Ising ring of four spins with a uniform cavity mode

With Pauli matrices X, Y, Z, and no cut-off on the quanta, whose energy is the unit,
H = h + a†a + gV(a + a†), g = 0.3,
h = 0.5(X₁ + X₂ + X₃ + X₄) − 0.5(Z₁Z₂ + Z₁Z₄ + Z₂Z₃ + Z₃Z₄),
V = Z₁ + Z₂ + Z₃ + Z₄.
Enclose the lowest energy E.

Bounds are rounded outwards (lower ones down, upper ones up). Gaps come from the printed numbers.

h has the lowest level −2.613. With |A|² = A†A, dropping |a + gV|² leaves h − 0.09V² ≥ −3.805, where
V² = 4 + 2(Z₁Z₂ + Z₁Z₃ + Z₁Z₄ + Z₂Z₃ + Z₂Z₄ + Z₃Z₄).
The bound ignores the commutators
C = [h, V] = −i(Y₁ + Y₂ + Y₃ + Y₄),
D = [V, C] = −2(X₁ + X₂ + X₃ + X₄),
C†C = 4 + 2(Y₁Y₂ + Y₁Y₃ + Y₁Y₄ + Y₂Y₃ + Y₂Y₄ + Y₃Y₄).

Eigenstates have ⟨[H, Va]⟩ = ⟨(C − V)a − gV²⟩ = 0. Adding cg times this and its adjoint turns the square into |a + g(1 − c)V − gcC|², and leaves h − g²[(1 + c²)V² − c(1 − c)D + c²C†C]. Its lowest level, a lower bound on E for any c, is at least −3.798 at c = 0.03, −3.795 at 0.05, −3.795 at 0.1, −3.804 at 0.15 and −3.822 at 0.2 (near the best of eleven values tried, 10 ms in all). For c = 0.1 the operator is
h − 0.0909V² + 0.0081D − 0.0009C†C = −0.3672 + 0.4838(X₁ + X₂ + X₃ + X₄) − 0.0018(Y₁Y₂ + Y₁Y₃ + Y₁Y₄ + Y₂Y₃ + Y₂Y₄ + Y₃Y₄) − 0.6818(Z₁Z₂ + Z₁Z₄ + Z₂Z₃ + Z₃Z₄) − 0.1818(Z₁Z₃ + Z₂Z₄).

The adiabatic bound works with the coordinate q = (a + a†)/2 instead. The zero-point energy of an oscillator of frequency κ gives a†a ≥ (1 − κ²)q² − (1 − κ)/2, and what is left can be minimized at each q. The lowest level of h + 0.6qV is concave in q, so it lies above its chords, and its slope is at most 2.4 in size. At q = 0, ±0.2, …, ±1.4 it is at least −2.614, −2.942, −3.369, −3.81, −4.258, −4.712, −5.17, −5.631. With κ = 0.2 the worst piece is −2.422 − 2.29q + 0.96q² − 0.4, at q ≈ 1.193, so E ≥ −4.188. A finer and wider grid gives −4.188 at κ = 0.2, and a coherent state at q = 1.15 gives E ≤ −3.732.

Ritz gives −3.229 with 1 quantum, −3.519 with 2, −3.715 with 4 and −3.745947 with 8. From below, E ≥ x if every 16×16 pivot Fₙ = h + n − x − (n + 1)g²VFₙ₊₁⁻¹V is positive, where a completed square shows Fₙ ≥ n/2 for large n. With that and Ritz at 20 quanta, E is in [−3.7460239, −3.7460238] (50 ms). Relative to the shift from h's level (≈ 1.13) the gaps are 5.2% (square), 4.3% (commutator) and 39% (adiabatic).

uncertified means | h | V² | D | C†C
lowest level at c = 0 | −2.52 | 14.31 | 3.16 | 2.39
at c = 0.1 | −2.50 | 14.46 | 3.02 | 2.48
Ritz state, with ⟨a†a⟩ ≈ 1.3 | −2.43 | 14.80 | 2.52 | 3.66

As g varies, with the lower bounds on the left:
g | square | commutator (c) | adiabatic (κ) | E | coherent state
0.075 | −2.680 | −2.678 (0.15) | −2.808 (0.75) | [−2.669, −2.668] | −2.616
0.15 | −2.887 | −2.881 (0.1) | −3.143 (0.5) | [−2.852, −2.851] | −2.797
0.225 | −3.255 | −3.246 (0.1) | −3.590 (0.3) | [−3.201, −3.200] | −3.170
0.3 | −3.805 | −3.795 (0.1) | −4.188 (0.2) | [−3.747, −3.746] | −3.732
0.45 | −5.480 | −5.471 (0.05) | −5.913 (0.1) | [−5.437, −5.436] | −5.429
0.6 | −7.924 | −7.916 (0.03) | −8.379 (0.05) | [−7.892, −7.891] | −7.888